Kerr modes with frequency doubling on an open chain of four sites

The a are boson annihilation operators, with no limit on the numbers n = a†a. Enclose the lowest eigenvalue E₀ of
  (a) H = a₁†a₁ + 2a₂†a₂ + 2a₃†a₃ + a₄†a₄ + 3a₁†²a₁² + 2a₂†²a₂² + 2a₃†²a₃² + 3a₄†²a₄² − (3a₁² + 3a₂² + 3a₃² + 3a₄² + 2a₂†²a₁ + 2a₃†²a₂ + 2a₄†²a₃ + h.c.)
  (b) H = a₁†a₁ + 4a₂†a₂ + 4a₃†a₃ + a₄†a₄ + a₁†²a₁² + 3a₂†²a₂² + 3a₃†²a₃² + a₄†²a₄² − (6a₁² + 6a₄² + 3a₂†²a₁ + 2a₃†²a₂ + 3a₄†²a₃ + h.c.)
  (c) H = 4a₁†a₁ + 2a₂†a₂ + 2a₃†a₃ − 2a₄†a₄ + 2a₁†²a₁² + 2a₂†²a₂² + 3a₃†²a₃² + a₄†²a₄² − (6a₂² + 2a₂†²a₁ + 4a₃†²a₂ + 3a₄†²a₃ + h.c.)
  (d) H = −4a₁†a₁ + 4a₂†a₂ − 4a₃†a₃ + 2a₄†a₄ + a₁†²a₁² + 2a₂†²a₂² + 2a₃†²a₃² + 2a₄†²a₄² − (6a₂² + 6a₄² + 2a₂†²a₁ + 2a₃†²a₂ + a₄†²a₃ + h.c.)

Bounds are rounded outwards (lower ones down, upper ones up). Percentages come from the rounded numbers as printed.

(a) With |A|² = A†A, put each term that changes the n's into a square:
  (2/3)|3a₁ − a₂²|² = 6a₁†a₁ + (2/3)a₂†²a₂² − (2a₂†²a₁ + h.c.)
  |2a₂ − a₃²|² = 4a₂†a₂ + a₃†²a₃² − (2a₃†²a₂ + h.c.)
  (1/10)|5a₃ − 4a₄²|² = (5/2)a₃†a₃ + (8/5)a₄†²a₄² − (2a₄†²a₃ + h.c.)
  (3/28)|−7 + 4a₁²|² = 21/4 + (12/7)a₁†²a₁² − (3a₁² + h.c.)
  |−3 + a₂²|² = 9 + a₂†²a₂² − (3a₂² + h.c.)
  (1/10)|−10 + 3a₃²|² = 10 + (9/10)a₃†²a₃² − (3a₃² + h.c.)
  (1/12)|−9 + 4a₄²|² = 27/4 + (4/3)a₄†²a₄² − (3a₄² + h.c.)
Since a†²a² = n(n − 1), what is left is −31 and a function of each whole number n:
  (9/7)n₁(n₁ − 1) − 5n₁ ≥ −52/7, at n₁ = 2
  (1/3)n₂(n₂ − 1) − 2n₂ ≥ −4, at n₂ = 3
  (1/10)n₃(n₃ − 1) − (1/2)n₃ ≥ −9/10, at n₃ = 3
  (1/15)n₄(n₄ − 1) + n₄ ≥ 0, at n₄ = 0
The squares are nonnegative, so adding all this gives E₀ ≥ −3033/70 ≥ −43.3286.

For an upper bound, take coherent states with α = (1.2, 1.8, 1.8, 1.4), which replace each a and a† by its α. Then ⟨H⟩ = 1.44 + 2·3.24 + 2·3.24 + 1.96 + 3·2.0736 + 2·10.4976 + 2·10.4976 + 3·3.8416 − 6·1.44 − 6·3.24 − 6·3.24 − 6·1.96 − 4·3.888 − 4·5.832 − 4·3.528 = −36.176.

Hence −43.3286 ≤ E₀ ≤ −36.176, a gap of 20% of the trial energy's depth below the vacuum (at 0).

(b) Take
  3|a₁ − a₂²|² = 3a₁†a₁ + 3a₂†²a₂² − (3a₂†²a₁ + h.c.)
  |2a₂ − a₃²|² = 4a₂†a₂ + a₃†²a₃² − (2a₃†²a₂ + h.c.)
  (1/2)|6a₃ − a₄²|² = 18a₃†a₃ + (1/2)a₄†²a₄² − (3a₄†²a₃ + h.c.)
  (6/7)|−7 + a₁²|² = 42 + (6/7)a₁†²a₁² − (6a₁² + h.c.)
  (1/2)|−12 + a₄²|² = 72 + (1/2)a₄†²a₄² − (6a₄² + h.c.)
What is left is −114 and
  (1/7)n₁(n₁ − 1) − 2n₁ ≥ −8, at n₁ = 7
  nothing on site 2
  2n₃(n₃ − 1) − 14n₃ ≥ −32, at n₃ = 4
  n₄ ≥ 0, at n₄ = 0
So E₀ ≥ −154.

For an upper bound, take coherent states with α = (2.6, 1.6, 1.8, 3.4). Then ⟨H⟩ = 6.76 + 4·2.56 + 4·3.24 + 11.56 + 45.6976 + 3·6.5536 + 3·10.4976 + 133.6336 − 12·6.76 − 12·11.56 − 6·6.656 − 4·5.184 − 6·20.808 = −133.3552.

Hence −154 ≤ E₀ ≤ −133.3552, a gap of 15% of the trial energy's depth below the vacuum (at 0).

(c) Take
  (1/2)|4a₁ − a₂²|² = 8a₁†a₁ + (1/2)a₂†²a₂² − (2a₂†²a₁ + h.c.)
  2|2a₂ − a₃²|² = 8a₂†a₂ + 2a₃†²a₃² − (4a₃†²a₂ + h.c.)
  (3/4)|4a₃ − a₄²|² = 12a₃†a₃ + (3/4)a₄†²a₄² − (3a₄†²a₃ + h.c.)
  |−6 + a₂²|² = 36 + a₂†²a₂² − (6a₂² + h.c.)
What is left is −36 and
  2n₁(n₁ − 1) − 4n₁ ≥ −4, at n₁ = 1
  (1/2)n₂(n₂ − 1) − 6n₂ ≥ −21, at n₂ = 6
  n₃(n₃ − 1) − 10n₃ ≥ −30, at n₃ = 5
  (1/4)n₄(n₄ − 1) − 2n₄ ≥ −5, at n₄ = 4
So E₀ ≥ −96.

For an upper bound, take coherent states with α = (1.2, 2.4, 2.2, 2.8). Then ⟨H⟩ = 4·1.44 + 2·5.76 + 2·4.84 − 2·7.84 + 2·2.0736 + 2·33.1776 + 3·23.4256 + 61.4656 − 12·5.76 − 4·6.912 − 8·11.616 − 6·17.248 = −79.6592.

Hence −96 ≤ E₀ ≤ −79.6592, a gap of 21% of the trial energy's depth below the vacuum (at 0).

(d) Take
  (2/3)|3a₁ − a₂²|² = 6a₁†a₁ + (2/3)a₂†²a₂² − (2a₂†²a₁ + h.c.)
  |2a₂ − a₃²|² = 4a₂†a₂ + a₃†²a₃² − (2a₃†²a₂ + h.c.)
  (1/2)|2a₃ − a₄²|² = 2a₃†a₃ + (1/2)a₄†²a₄² − (a₄†²a₃ + h.c.)
  (1/3)|−9 + 2a₂²|² = 27 + (4/3)a₂†²a₂² − (6a₂² + h.c.)
  (3/2)|−4 + a₄²|² = 24 + (3/2)a₄†²a₄² − (6a₄² + h.c.)
What is left is −51 and
  n₁(n₁ − 1) − 10n₁ ≥ −30, at n₁ = 5
  nothing on site 2
  n₃(n₃ − 1) − 6n₃ ≥ −12, at n₃ = 3
  2n₄ ≥ 0, at n₄ = 0
So E₀ ≥ −93.

For an upper bound, take coherent states with α = (2, 2.2, 2, 1.8). Then ⟨H⟩ = −4·4 + 4·4.84 − 4·4 + 2·3.24 + 16 + 2·23.4256 + 2·16 + 2·10.4976 − 12·4.84 − 12·3.24 − 4·9.68 − 4·8.8 − 2·6.48 = −74.1536.

Hence −93 ≤ E₀ ≤ −74.1536, a gap of 25% of the trial energy's depth below the vacuum (at 0).